Choosing N-representability conditions beyond P, Q and G: one Ga–O σ bond and two lone pairs of GaO⁻ at 3.50 Å

GaO⁻, with its nuclei 3.50 Å apart along z. We keep 6 electrons in 6 localized RHF/def2-TZVP orbitals, and freeze the other 34. Filled in the mean field: 1 = px(O), 2 = py(O), 3 = σ(Ga–O). Empty: 4 = σ*(Ga–O), 5 = outer py(O), 6 = outer px(O). Outer orbitals lie beyond the valence shells.

H = Σ h_pq E_pq + ½ Σ (pq|rs)(E_pq E_rs − δ_qr E_ps), where E_pq = a_p†a_q + b_p†b_q, and a and b annihilate up and down electrons. Our bounds are for this finite model, defined by these rounded integrals, with h_pq = h_qp, (pq|rs) = (qp|rs) = (rs|pq) and all others zero. All energies are in millihartree.
h11 = −2901, h22 = −2901, h33 = −1485, h44 = −2385, h55 = −1511, h66 = −1511, h16 = −668, h25 = −668, h34 = 866
(11|11) = 751, (11|22) = 678, (11|33) = 305, (11|44) = 555, (11|55) = 547, (11|66) = 594, (22|22) = 751, (22|33) = 305, (22|44) = 555, (22|55) = 594, (22|66) = 547, (33|33) = 280, (33|44) = 316, (33|55) = 271, (33|66) = 271, (44|44) = 521, (44|55) = 454, (44|66) = 454, (55|55) = 511, (55|66) = 467, (66|66) = 511
(12|12) = 37, (13|13) = 10, (14|14) = 28, (15|15) = 15, (16|16) = 152, (23|23) = 10, (24|24) = 28, (25|25) = 152, (26|26) = 15, (34|34) = 130, (35|35) = 7, (36|36) = 7, (45|45) = 12, (46|46) = 12, (56|56) = 22
(11|16) = 212, (11|25) = 189, (11|34) = −217, (22|16) = 189, (22|25) = 212, (22|34) = −217, (33|16) = 44, (33|25) = 44, (33|34) = −28, (44|16) = 152, (44|25) = 152, (44|34) = −168, (55|16) = 140, (55|25) = 151, (55|34) = −162, (66|16) = 151, (66|25) = 140, (66|34) = −162
(12|15) = 12, (12|26) = 12, (12|56) = 24, (13|14) = −16, (13|46) = −6, (14|36) = −4, (14|46) = 12, (15|26) = 15, (15|56) = 6, (16|25) = 121, (16|34) = −78, (23|24) = −16, (23|45) = −6, (24|35) = −4, (24|45) = 12, (25|34) = −78, (26|56) = 6, (35|45) = −6, (36|46) = −6

How cheaply can we bound the energy E of the lowest singlet to within 2? The variational 2-RDM (two-electron reduced density matrix) lower bound, or bootstrap, is a semidefinite program. Its unknowns are the one- and two-body moments (expectation values), and it minimizes ⟨H⟩ under conditions that the true state meets. The moments that it finds, the minimizer, need not be those of any state. They can be taken real, and averaged over spin rotations and the changes of orbitals' signs that leave H unchanged. We start with the sum rules ⟨N⟩ = 6, ⟨E_pq N⟩ = 6⟨E_pq⟩ and ⟨S²⟩ = 0, and with ⟨O†O⟩ ≥ 0 for every O that removes two electrons (the P condition), adds two (Q) or moves one (G). At each step we try further conditions, going on to larger ones, up to a limit, if none gains much. We shortlist them by their results, and from that list keep the cheapest that meets the target, or else the cheapest that gains at least two thirds as much as the best.

For orbital 1, say, α1 = a1†a1, β1 = b1†b1, α1′ = 1 − α1, n1 = E11, m1 = 2 − n1, S1 is its spin, and z1, s1 and d1 project on zero, single and double occupation. A configuration lists the number of electrons in each orbital. The upper bound comes from a truncated configuration-interaction (CI) trial state, here multireference CISD (up to two electrons moved from 222000, 220200 or 221100), at −7880.20. Its main configurations, with their weights rounded down, are 222000 72.7%, 220200 14.5%, 221100 8.9%, 211110 0.53%, 121101 0.53%, 112011 0.51%. We build several such states with the help of full CI, which is affordable here, and pick one with a small error. Full CI also guides the search, by showing how much is left to gain. Numbers are computed in floating point unless they are called proved. Proved bounds are rounded outwards. Unproved energies and gains can be off by 1 in their last digit, as we round them so that they add up. Working uses the printed numbers, an expectation value given without working uses the unrounded moments, and a 0 may be a small number rounded.

Step 1. P, Q and G give −7887.39, which leaves a gap of 7.19. We show a few of the moments, rounded, in units of 10⁻⁴. We mostly pick ones that differ a lot from the trial state's, or that a test below depends on.
moment | meaning | trial state | minimizer
m3 | holes in σ(Ga–O) | 4066 | 3929
m1n4 | holes in px(O) times electrons in σ*(Ga–O) | 243 | 578
m1n6 | holes in px(O) times electrons in outer px(O) | 331 | 433
m2n4 | holes in py(O) times electrons in σ*(Ga–O) | 243 | 578
m2n6 | holes in py(O) times electrons in outer px(O) | 74 | 102
m3n6 | holes in σ(Ga–O) times electrons in outer px(O) | 165 | 368
E61E52 | electrons from px(O) to outer px(O) and from py(O) to outer py(O) | −1612 | −1771
Against the trial state, the minimizer changes the terms of H that move no electrons by +4.1. Among the others, it saves most on moving two electrons from px(O) and py(O) to outer py(O) and outer px(O) (−4.1), then a pair from px(O) to outer px(O) (−3.3), then a pair from py(O) to outer py(O) (−3.3).
With K = n4 + n5 + n6 electrons excited, ⟨K(K − 1)⟩/⟨K⟩ would be 1 for double excitations alone. It is 0.88 in the trial state and 1.05 in the minimizer, whose excitations come in larger bunches.

Erdahl's T1 condition is ⟨O†O + OO†⟩ ≥ 0 for any sum O of products of three annihilators. The three-body terms cancel. T2 is like T1, but for products of a creator followed by two annihilators. The negative eigenvalues of the whole T1 matrix, over spin orbitals, add up to −967 in those units, with most weight on products of the orbitals 345 (12%), 346 (12%), 335 (9%) and 336 (9%). Those of T2 add up to −3799, led by 3†34 (8%), 3†14 (5%), 3†24 (5%) and 4†35 (4%).

To find the numbered tests, we scan thousands of simple inequalities at the minimizer, and pick a few that it breaks, favouring short ones with a large estimated gain. For contrast, we sometimes add one that it meets.

(1) An odd number of electrons in px(O), py(O) and outer px(O) leaves a net spin. With Y = m1 + m2 − n6 − 1 and T = S1 + S2 + S6, Y + 2Tz is odd, so its square is at least 1, and averaging over rotations gives 3Y² + 4T² ≥ 3.
⟨Y²⟩ = ⟨1 − m1 − m2 + 3 n6 + 2 z1 + 2 z2 + 2 d6 + 2 m1m2 − 2 m1n6 − 2 m2n6⟩ = 10000 − 449 − 449 + 3(296) + 2(84) + 2(84) + 2(61) + 2(94) − 2(433) − 2(102) = 9566
⟨T²⟩ = ⟨¾ s1 + ¾ s2 + ¾ s6 + 2 S1·S2 + 2 S1·S6 + 2 S2·S6⟩ = ¾(281) + ¾(281) + ¾(174) + 2(−24) + 2(−120) + 2(12) = 288
⟨3Y² + 4T² − 3⟩ = 3(9566) + 4(288) − 30000 = −150, which is impossible. The trial state gives 35. Mixing in 150/185 ≈ 81% of the trial state would repair it, so alone it can close at most that much of the gap.

(2) This tests the amplitude for moving an electron from σ(Ga–O) to σ*(Ga–O) with the T1 operators u = b3a4a6 and v = a3b3a6, writing (u,v) for ⟨u†v + vu†⟩.
(u,u) = ⟨β3α4α6 + β3′α4′α6′⟩ = ⟨½ m3 − ¼ m3n4 − ¼ m3n6 + ¼ n4n6 − ⅓ S3·S4 − ⅓ S3·S6 + ⅓ S4·S6⟩ = ½(3929) − ¼(6932) − ¼(368) + ¼(355) − ⅓(−694) − ⅓(42) + ⅓(−50) ≈ 429
(v,v) = ⟨α3β3α6 + α3′β3′α6′⟩ = ⟨½ n6 + z3 − ½ m3n6⟩ = ½(296) + 1467 − ½(368) = 1431
(u,v) = ⟨a4†a3β3′ − a4†a3α6⟩ = ⟨½ E43m3 − ⅙ E43n6 + ⅙ E63E46⟩ = ½(1636) − ⅙(−65) + ⅙(−17) = 826
For O = 7u − 4v, (O,O) = 49(429) + 16(1431) − 56(826) = −2339, which is impossible. The trial state gives 776.

Braces limit O to some orbitals. Three sets in braces give the orbitals for each of O's three factors. Doublet or quartet limits O to that spin. We can ask that a few orbitals have a positive reduced density matrix, with only the electron numbers and spins that the other orbitals can complete. Its higher moments are new unknowns, shared with any other condition on those orbitals.
A condition's cost is its number of Lagrange multipliers: one for an equation or inequality, and r(r + 1)/2 for each spin block with r rows, which makes 2034 for P, Q and G. Its least eigenvalue is that of its matrix at the current minimizer, in the moments' units, with a row for each distinct product of operators. Its gain is the rise in the bound when we add it and solve again. A density matrix has a row for each allowed state. Higher moments are chosen to make the least eigenvalue as large as possible, even where kept conditions share them.
To search for good orbitals for a type of condition, we estimate the gains of many choices, solve with up to three of the most promising, and list the best. Other candidates may just take the orbitals of a numbered test. In all we solve with 17 conditions, and list 8.
condition | cost | least eigenvalue | gain
(1) alone | 1 | – | 0.08
T1 on {3}{6}{3,4} | 7 | −47 | 0.35
(1) for every choice of orbitals | 20 | – | 0.09
quartet T2 on {1,3,4} | 45 | −23 | 0.22
density matrix of {3,4,6} | 105 | −3.5 | 0.60
T1 on {1,3,4,6} | 220 | −72 | 1.51
doublet T2 on {1,3,6}†{1,3,4}{1,3,4} | 378 | −75 | 0.53
T2 on {2,3,5}†{2,3,4}{2,3,4} | 423 | −75 | 0.54
We keep T1 on {1,3,4,6}, and the gap falls to 5.68.

Step 2.
moment | meaning | trial state | minimizer
m2 | holes in py(O) | 285 | 459
m1n6 | holes in px(O) times electrons in outer px(O) | 331 | 411
m2n4 | holes in py(O) times electrons in σ*(Ga–O) | 243 | 612
S3·S5 | spin correlation of σ(Ga–O) and outer py(O) | 10 | 47
E52² | a pair from py(O) to outer py(O) | −1291 | −1519

The negative eigenvalues of T1 add up to −735, led by 345 (13%), 135 (13%), 335 (10%) and 235 (9%). Those of T2 add up to −3019, led by 3†34 (7%), 4†35 (5%), 2†34 (5%) and 3†24 (5%).

(3) W = 3 S2·S5 − 5 S3·S5 vanishes unless outer py(O) has an unpaired electron. If only orbital 2 has one too, W ≥ −9/4, and if only 3 has, W ≥ −5/4. If both have, W is −½ in the quartet and −3 or 4 in the doublets. So W ≥ −3 s5.
⟨3 s5 + 3 S2·S5 − 5 S3·S5⟩ = 3(157) + 3(−117) − 5(47) = −115, which is impossible. The trial state gives 90.

(4) An odd number of electrons in px(O), py(O) and outer px(O) leaves a net spin. With Y = m1 + m2 − n6 − 1 and T = S1 − S2 + S6, Y + 2Tz is odd, so 3Y² + 4T² ≥ 3.
⟨Y²⟩ = ⟨1 − m1 − m2 + 3 n6 + 2 z1 + 2 z2 + 2 d6 + 2 m1m2 − 2 m1n6 − 2 m2n6⟩ = 10000 − 419 − 459 + 3(284) + 2(83) + 2(112) + 2(56) + 2(106) − 2(411) − 2(127) = 9612
⟨T²⟩ = ⟨¾ s1 + ¾ s2 + ¾ s6 − 2 S1·S2 + 2 S1·S6 − 2 S2·S6⟩ = ¾(253) + ¾(235) + ¾(172) − 2(−15) + 2(−117) − 2(25) = 241
⟨3Y² + 4T² − 3⟩ = 3(9612) + 4(241) − 30000 = −200, which is impossible. The trial state gives 91. So alone it can close at most 200/291 ≈ 69% of the gap.

We solve with 16 conditions, and list 10.
condition | cost | least eigenvalue | gain
(4) alone | 1 | – | 0.04
density matrix of {2,3,5} | 105 | −1.7 | 0.43
density matrix of {3,4,6} | 105 | −0.69 | 0.19
density matrix of {3,4,5} | 105 | −3.3 | 0.51
density matrix of {1,2,6} | 105 | −1.0 | 0.20
(3) for every choice of orbitals | 120 | – | 0.12
T1 on {2,3,4,5} | 220 | −58 | 1.04
doublet T2 on {2,4,5}†{3}{2,3,4,5} | 231 | −35 | 0.28
quartet T2 on {2,3,4,5} | 300 | −42 | 0.74
T2 on {2,3,4}†{2,4}{3,5} | 378 | −30 | 0.21
We keep T1 on {2,3,4,5}, and the gap falls to 4.64.

Step 3.
moment | meaning | trial state | minimizer
m1 | holes in px(O) | 285 | 430
m2 | holes in py(O) | 285 | 430
m1n6 | holes in px(O) times electrons in outer px(O) | 331 | 407
E61² | a pair from px(O) to outer px(O) | −1291 | −1479
E21E65 | electrons from px(O) to py(O) and from outer py(O) to outer px(O) | −237 | −284

The negative eigenvalues of T1 add up to −149, led by 125 (20%), 126 (20%), 344 (9%) and 345 (8%). Those of T2 add up to −866, led by 3†34 (7%), 5†25 (6%), 6†16 (6%) and 4†34 (4%).

(5) The spin of outer py(O) can't pair fully with py(O) and σ*(Ga–O) at once. They have spin j ≤ 1, and its product with a spin ½ is at least −(j + 1)/2. So S5·(S2 + S4) ≥ −s5.
⟨s5 + S2·S5 + S4·S5⟩ = 164 + (−115) + (−37) = 12, so it holds. The trial state gives 33.

(6) This tests the amplitude for moving two electrons from px(O) and outer py(O) to py(O) and outer px(O) with the T1 operators u = a1b2a6, v = a1b1a5, w = b1a2a6 and x = a3b3a5.
(u,u) = ⟨α1β2α6 + α1′β2′α6′⟩ = ⟨½ n6 + ¼ m1m2 − ¼ m1n6 − ¼ m2n6 − ⅓ S1·S2 + ⅓ S1·S6 − ⅓ S2·S6⟩ = −2, which is already impossible
(v,v) = ⟨α1β1α5 + α1′β1′α5′⟩ = ⟨½ n5 + z1 − ½ m1n5⟩ = 182
(w,w) = ⟨β1α2α6 + β1′α2′α6′⟩ = ⟨½ n6 + ¼ m1m2 − ¼ m1n6 − ¼ m2n6 − ⅓ S1·S2 − ⅓ S1·S6 + ⅓ S2·S6⟩ = 88
(x,x) = ⟨α3β3α5 + α3′β3′α5′⟩ = ⟨½ n5 + z3 − ½ m3n5⟩ = 1532
(u,v) = ⟨a6†b2†b1a5⟩ = ⟨⅓ E21E65 + ⅙ E61E25⟩ = −23
(u,w) = ⟨−a1†b2†b1a2⟩ = ⟨⅔ S1·S2⟩ = −3
(u,x) = 0
(v,w) = ⟨−a2†a6†a5a1⟩ = ⟨−⅙ E21E65 + ⅙ E61E25⟩ = 119
(v,x) = ⟨a3†b3†b1a1⟩ = ⟨½ E31²⟩ = 208
(w,x) = 0
For O = 11u + 7v − 7w − x, (O,O) = 121(−2) + 49(182) + 49(88) + 1532 + 154(−23) − 154(−3) − 22(0) − 98(119) − 14(208) + 14(0) = −3134, which is impossible. The trial state gives 178.

We solve with 23 conditions, and list 12.
condition | cost | least eigenvalue | gain
(6) alone | 1 | – | 0.11
density matrix of {2,3,5} | 105 | −0.40 | 0.25
T2 on {1,6}†{1,6}{3,4} | 172 | −6.7 | 0.10
quartet T2 on {2,3,4,5} | 300 | −8.0 | 0.15
density matrices of {1,3,6}, {1,4,6}, {2,3,5} and {2,4,5} | 420 | −0.40 | 0.43
T2 on {2,3,5} | 423 | −2.1 | 0.01
quartet T2 on {3,4,5,6}†{1,4,5,6}{2,4,5,6} | 820 | −4.9 | 0.23
T1 on {1,2,4,5,6} | 875 | −16 | 0.14
doublet T2 on {2,5,6}†{1,2,5}{1,2,5,6} | 1035 | −5.7 | 0.28
density matrices of {1,2,5,6} and {2,3,4,5} | 1720 | −0.65 | 1.44
T2 on {1,2,5,6}†{1,2,5}{1,2,6} | 1896 | −6.1 | 0.36
all of T1 | 2695 | −16 | 0.38
We keep the density matrices of {1,2,5,6} and {2,3,4,5}, and the gap falls to 3.20.

Step 4.
moment | meaning | trial state | minimizer
m1 | holes in px(O) | 285 | 339
m2 | holes in py(O) | 285 | 352
S1·S3 | spin correlation of px(O) and σ(Ga–O) | −15 | −32
E52E43 | electrons from py(O) to outer py(O) and from σ(Ga–O) to σ*(Ga–O) | 991 | 1160
E61E52 | electrons from px(O) to outer px(O) and from py(O) to outer py(O) | −1612 | −1744
Against the trial state, the minimizer changes the terms of H that move no electrons by +4.7. Among the others, it saves most on moving two electrons from px(O) and py(O) to outer py(O) and outer px(O) (−3.1), then two electrons from py(O) and σ(Ga–O) to σ*(Ga–O) and outer py(O) (−2.6), then an electron from px(O) to outer px(O) (−2.1).

The negative eigenvalues of T1 add up to −55, led by 346 (22%), 345 (10%), 116 (9%) and 146 (6%). Those of T2 add up to −423, led by 3†34 (13%), 4†34 (10%), 6†16 (7%) and 1†34 (6%).

T2′ extends T2 by letting each of its two squares add its own single annihilators, on any of the same orbitals, to O.
We solve with 12 conditions, and list 8.
condition | cost | least eigenvalue | gain
density matrices of {1,2,3}, {1,2,4}, {1,3,4} and {1,3,5} | 420 | 0.03 | 0.00
T2 on {1,2,3} | 423 | 64 | 0.00
T2 on {1,3,4,6} | 2380 | −10 | 0.07
all of T1 | 2695 | −7.5 | 0.24
quartet T2 on {1,2,4,5,6}†{1,3,4,5,6}{2,3,4,5,6} | 2850 | −3.8 | 0.17
doublet T2 on {1,2,3,4,5,6}†{1,3,4,6}{1,3,4,5,6} | 10440 | −28 | 0.38
T2′ on {1,2,3,4,6} | 10455 | −21 | 0.17
T2 on {1,2,3,4,5,6}†{3,4,6}{1,2,3,4,5,6} | 15831 | −35 | 0.54
We keep doublet T2 on {1,2,3,4,5,6}†{1,3,4,6}{1,3,4,5,6}, and the gap falls to 2.82.

Step 5.
moment | meaning | trial state | minimizer
m1 | holes in px(O) | 285 | 346
m2 | holes in py(O) | 285 | 366
S1·S3 | spin correlation of px(O) and σ(Ga–O) | −15 | −39
E52E43 | electrons from py(O) to outer py(O) and from σ(Ga–O) to σ*(Ga–O) | 991 | 1105
E61E52 | electrons from px(O) to outer px(O) and from py(O) to outer py(O) | −1612 | −1743

The negative eigenvalues of T1 add up to −32, led by 346 (25%), 116 (16%), 126 (9%) and 345 (7%). Those of T2 add up to −128, led by 3†34 (14%), 1†34 (10%), 4†34 (9%) and 6†16 (8%).

We solve with 7 conditions, and list 6.
condition | cost | least eigenvalue | gain
density matrix of {1,3,4,6} | 860 | −0.15 | 0.19
all of T1 | 2695 | −5.4 | 0.16
quartet T2 | 4095 | −3.7 | 0.14
T2 on {1,2,3,4,5,6}†{3,4,6}{1,2,3,4,5,6} | 15831 | −8.3 | 0.16
all of T2 | 27531 | −11 | 1.08
all of T2′ | 30201 | −14 | 1.08
We keep all of T2, and the gap falls to 1.74.

These five additions cost 40131, and meet the target. Leaving out each addition in turn would lose 0.00, 0.00, 0.01, 0.00 and 1.08. So doublet T2 on {1,2,3,4,5,6}†{1,3,4,6}{1,3,4,5,6}, the costliest that the target can spare, could now be dropped, which would save 10440 and leave a gap of 1.74. For comparison, P, Q and G would leave 4.26 with all of T1 at a cost of 2695, or 1.75 with all of T2′ at a cost of 30201.

For the conditions that we kept, the Lagrange multipliers write H as a constant plus terms with nonnegative expectation values (a sum-of-squares certificate, too long to print). Rounding them and the trial state, checking in exact arithmetic and rounding the result outwards proves −7881.94 ≤ E ≤ −7880.19.
Evaluating the certificate in the trial state shows where the remaining gap is, rounded so as to add up: 0.56 in G, 0.01 in the density matrices of {1,2,5,6} and {2,3,4,5} and 1.17 in all of T2. The other conditions have under 0.01 each. Full CI gives −7881.71, so 1.51 of the gap is the trial state's own error.